The second S level of three bosons on a centre of charge 18, by projecting the repulsion

Three identical spinless bosons of unit mass and charge −1 move around a fixed charge Z = 18. In the continuum and in atomic units, H = Σᵢ(pᵢ²/2 − 18/rᵢ) + Σᵢ<ⱼ 1/rᵢⱼ. The sector S has L = 0 and even parity, with multiplets at E₁ ≤ E₂ ≤ …. Enclose E₂.

Bounds and ranges are rounded outwards (lower ends down, upper ends up), with the blocks' levels rounded down. The shares kept and each step's gap come from the printed numbers.

Without repulsion the orbitals lie at −162/n², and S begins with 1s³ at −486; 1s²2s at −364.5; 1s²3s at −342. So E₂ ≥ −364.5. As Z → ∞ the second level becomes 1s²2s. The hydrogenic Slater integrals of 1s²2s, in units of Z, are F⁰ = 5/8 for 1s²; F⁰ = 17/81, G⁰ = 16/729 for 1s2s.

For a projector P on pair functions, Cauchy–Schwarz gives 1/r₁₂ ≥ P(P r₁₂ P)⁻¹P (Bazley). With a single function this replaces ⟨1/r₁₂⟩ by 1/⟨r₁₂⟩. At Z = 18 the three pairs of 1s²2s S are:
pair | number | ⟨1/r₁₂⟩ | ⟨r₁₂⟩ | share kept
1s² S | 1 | F⁰ = 11.25 | 0.1215 | 73%
1s2s S | 2 | F⁰ + G⁰ = 4.173 | 0.3428 | 70%
Summed over pairs, that keeps 14.1 of a repulsion of 19.6.

Let P cover all pairs from 1s–2s, so that a boson outside this set feels no repulsion. Lower all omitted orbitals of each l to the first of them, written for instance ≥3s (Fox). This comparison Hamiltonian splits into blocks. The inner block, with all three in the set, has four states, starting at −460.584 and −349.964. The others have infinitely degenerate levels. Here are the lowest few, one for each symmetry of the core, which is named by its largest component:
1s² S + ≥3s: −315.521 − 162/9 ≥ −333.521
1s + ≥2p, ≥2p: −162.000 − 162/4 − 162/4 ≥ −243.000
No such block undercuts −349.964, so E₂ ≥ −349.964.

Next we add hydrogenic shells or compact orbitals r^(l+j) exp(−36r), j = 0, 1, …, whose one-boson levels are also replaced by lower bounds. Compact (1,1) means one s and one p in all. At each step E₂ lies above the lesser of the two block columns, and below full CI in the same orbitals, all verified in interval arithmetic. Gaps are relative to 19.009, the best CI energy's rise above −364.5, and times leave out the integrals and the other moves.
step | added | states | inner block's second level | lowest other block | CI | gap | seconds | other moves tried, and their gaps
1 | 1s–2s | 4 | −349.964 | S + ≥3s at −333.521 | −344.729 | 28% | 0.04 | –
2 | compact (1,1) | 13 | −347.488 | S + ≥3s at −331.661 | −344.877 | 14% | 0.02 | 3s: 24%
3 | compact (2,2,1) | 40 | −346.643 | S + ≥3s at −331.287 | −345.090 | 8.2% | 0.02 | 3s: 11%
4 | compact (3,3,2,1) | 109 | −346.206 | S + ≥3s at −331.173 | −345.231 | 5.1% | 0.03 | 3s: 5.9%; 2p: 7.5%
5 | compact (5,4,3,2) | 290 | −345.895 | S + ≥3s at −331.116 | −345.390 | 2.7% | 0.1 | 3s: 3.6%; 2p: 4.7%
6 | compact (7,6,5,4,3) | 1130 | −345.721 | S + ≥3s at −331.052 | −345.461 | 1.4% | 0.1 | 3s: 2.0%; 2p: 2.4%
7 | 3s | 1237 | −345.707 | S + ≥4s at −323.177 | −345.491 | 1.1% | 0.2 | 2p: 1.3%
8 | 2p | 1374 | −345.698 | S + ≥4s at −323.177 | −345.491 | 1.1% | 0.2 | 4s: 1.1%
Thus −345.698 ≤ E₂ ≤ −345.491, from step 8.

These diagnostics are uncertified, and use unrounded values. The last CI state's repulsion of 18.4 comes mainly from the pair symmetries below. The fourth column is the share that the projection misses in each step's own CI state. The last is how far the second inner level, whichever state that then is, falls if this symmetry's repulsion is dropped.
symmetry | pairs | repulsion | missed at steps 1–8 | fall
S | 3.00 | 18.4 | 27%, 8.4%, 4.3%, 2.7%, 1.8%, 1.1%, 1.1%, 1.0% | 18.8
In all 0.19 is missed, 99.991% of it in S pairs, against a last gap of 0.207. Traces aside, the CI state (in brackets, the inner block's) has 3.000 (3.000) s bosons, and in unscreened orbitals it includes 97.9% (97.9%) 1s²2s and 1.2% (1.2%) 1s²3s.

The S continuum starts at the lowest S level of two bosons, which a separate calculation puts in [−312.91, −312.90]. So E₂ is bound by 32.58 to 32.80. Step 8's other eigenvalues put E₁ in [−453.470, −453.052]. With the inner block's next level in place of its second, the lower bound on E₃ first clears −345.491 at step 1, with −333.521, and reaches −327.564 at step 8, which proves E₃ − E₂ ≥ 17.927.

Beyond first order, Δ = E₂ + (9/8)Z² − 1.08865Z lies in [−0.794, −0.586]. Projection and CI at other charges give:
Z = 6 (1s–5s, 2p + 25 compact): E₂ in [−34.610, −34.557], Δ in [−0.642, −0.588]
Z = 10 (1s–5s, 2p + 25 compact): E₂ in [−102.306, −102.204], Δ in [−0.693, −0.590]